Bosons with three-body repulsion on the kagome lattice at fixed chemical potential: moment bootstrap

Each site of the infinite kagome lattice (corner-sharing triangles) holds any number of bosons, n = b†b. A site has 4 neighbours.
H = −Σ_⟨ij⟩ (b_i†b_j + h.c.) + 8 Σ n_i(n_i − 1) + (8/3) Σ n_i(n_i − 1)(n_i − 2) − 8 Σ n_i.
Bound e, the lowest energy per site over all particle numbers.

Bounds and proved ranges are rounded outwards (lower ends down, upper ends up). Gaps come from the rounded bounds.

For a first lower bound, dropping (b_i − b_j)†(b_i − b_j) ≥ 0 from every bond leaves 8n(n − 1) + (8/3)n(n − 1)(n − 2) − 12n on each site. For n = 0, 1, 2, … this convex function starts 0, −12, −8, 28, so e ≥ −12.

Trial states give the upper bounds −8.385 from a mean-field product with ⟨n⟩ = 1.07 and |⟨b⟩| = 0.70; −8.497 from a product of clusters of 3 sites.

The bootstrap works with the moments of a large periodic lattice's ground state, which stays a ground state when averaged over the space group, complex conjugation and the global phase. Let 1 be a neighbour of site 0, and average over the choices. Then
e = −8⟨n⟩ + 8⟨b†²b²⟩ + (8/3)⟨b†³b³⟩ − 4⟨b₀†b₁⟩.
Minimizing this under constraints that the ground state obeys gives a lower bound. For any operators O, the matrix ⟨O†O′⟩ is positive (positivity), and ⟨[H, O]⟩ = 0 (stationarity). As no O can lower the energy, the matrix G(O, O′) = ½⟨O†[H, O′] + O′†[H, O]⟩ is positive too (stability). For example,
G(b, b) = 8⟨n⟩ − 16⟨b†²b²⟩ − 8⟨b†³b³⟩ + 4⟨b₀†b₁⟩
G(b†, b†) = −8 + 24⟨n⟩ + 40⟨b†²b²⟩ + 8⟨b†³b³⟩ − 4⟨b₀†b₁⟩
G(n, n) = 4⟨b₀†b₁⟩
G(b², b²) = −48⟨b†³b³⟩ − 16⟨b†⁴b⁴⟩ + 8⟨b₀†²b₀b₁⟩
G(b†b², b†b²) = −8⟨b†²b²⟩ − 72⟨b†³b³⟩ − 56⟨b†⁴b⁴⟩ − 8⟨b†⁵b⁵⟩ + 8⟨b₀†²b₀b₁⟩ + 4⟨b₀†³b₀²b₁⟩
G(b†², b†²) = 288⟨n⟩ + 480⟨b†²b²⟩ + 176⟨b†³b³⟩ + 16⟨b†⁴b⁴⟩ − 16⟨b₀†b₁⟩ − 8⟨b₀†²b₀b₁⟩
G(b, b†b²) = −8⟨b†²b²⟩ − 32⟨b†³b³⟩ − 8⟨b†⁴b⁴⟩ + 4⟨b₀†²b₀b₁⟩

The first rung is positivity for the operators 1, b₀², b₀³, and b, b† and n on site 0 and its 4 neighbours. Later rungs add stationarity and stability, which grow with the moments in use, and these groups of operators with their adjoints (not counting any that the first rung has):
hops (8 operators): b_i†b_j, n_j on bonds at site 0
far (44 operators): b within three steps
two-step (28 operators): b_i†b_k for two-step paths that contain site 0, other than the hops
cubics (42 operators): b_i, n_i b_i, n_i b_j, b_i†b_j² on the hops' bonds
pairs (17 operators): b_i², b_i b_j there
quartics (25 operators): b_i†²b_i², b_i†²b_i b_j, n_i n_j there
integers: ⟨O†(n₀ − m)(n₀ − m − 1)O′⟩ is positive, for m = 0…3 and O of degree 2 or less
Each dual certificate is checked in interval arithmetic. Its residual is controlled by a priori bounds ⟨b†ᵏbᵏ⟩ ≤ 1.8, 1.4, 0.51, 0.32, … for k = 1, 2, …, which follow from G(bᵏ, bᵏ) ≥ 0.

Each row keeps the earlier constraints. Where there was a choice, the first column shows the gap that each candidate would leave, and the best was taken. Gaps to −8.497 are relative to the size of the best trial state's hopping energy, which is 1.96.
gap if added | added | moments | largest matrix | e ≥ | gap | seconds (other candidates excluded)
– | first rung | 9 | 6 | −12.501 | 204% | 0.02
– | stationarity and stability | 18 | 6 | −12.501 | 204% | 0.02
hops 63%, far 204%, two-step 79%, cubics 45%, pairs 204%, quartics 163%, integers 179% | cubics | 68 | 26 | −9.385 | 45% | 0.05
hops 33%, far 42%, two-step 40%, pairs 45%, quartics 35%, integers 39% | hops | 100 | 26 | −9.141 | 33% | 0.06
far 31%, two-step 31%, pairs 33%, quartics 28%, integers 30% | quartics | 182 | 39 | −9.042 | 28% | 0.1
far 25%, two-step 25%, pairs 27%, integers 26% | far | 285 | 48 | −8.983 | 25% | 0.3
two-step 22%, pairs 25%, integers 22% | integers | 285 | 48 | −8.927 | 22% | 0.3
two-step 20%, pairs 21% | two-step | 532 | 67 | −8.897 | 20% | 0.7
– | pairs | 540 | 67 | −8.873 | 19% | 0.8
The last rung has 27 stationarity equations. Its gap is 25% without hops, 24% without stability, 23% without quartics, 23% without cubics, 22% without far, 21% without integers, 21% without two-step, 20% without pairs and still 19% without stationarity.

Some optimal moments of the first and last rungs follow. They are uncertified, and quantities at an optimum use their unrounded values. Extremizing a moment on the last rung, with the energy held below the best trial state's, proves a range for it. A dash marks a first-rung moment that isn't in e.
moment | first rung | last rung | proved range
⟨n⟩ | 1.25 | 1.08 | 0.92 to 1.27
⟨b†²b²⟩ | 0.31 | 0.26 | 0.04 to 0.60
⟨b₀†b₁⟩ | 1.25 | 0.58 | 0.21 to 0.84
⟨n₀n₁⟩ | – | 1.13 | 0.80 to 1.55
⟨b†³b³⟩ | 0.000 | 0.003 | −0.001 to 0.077
The bounds leave open whether the density is exactly 1. In all, −8.873 ≤ e ≤ −8.497. Fitted to the last rung's moments, the operator A ≈ b₀ + 2.39n₀b₀ − 0.63 Σ_j b_j + 0.26n₀ Σ_j b_j − 0.38 Σ_j n_j b_j has ⟨A†A⟩ = 0.033 before rounding, against 1.1 for its first term alone, so its square is a nearly tight constraint.

With stationarity, stability, cubics, hops and quartics added, at other chemical potentials:
coefficient of Σ n | e ≥ | trial state's e | ⟨n⟩
0 | −1.62 | −1.34 | 0.40 to 0.85
−4 | −4.96 | −4.50 | 0.72 to 1.11
−12 | −14.04 | −13.16 | 1.03 to 1.62
−16 | −20.04 | −18.78 | 1.22 to 1.86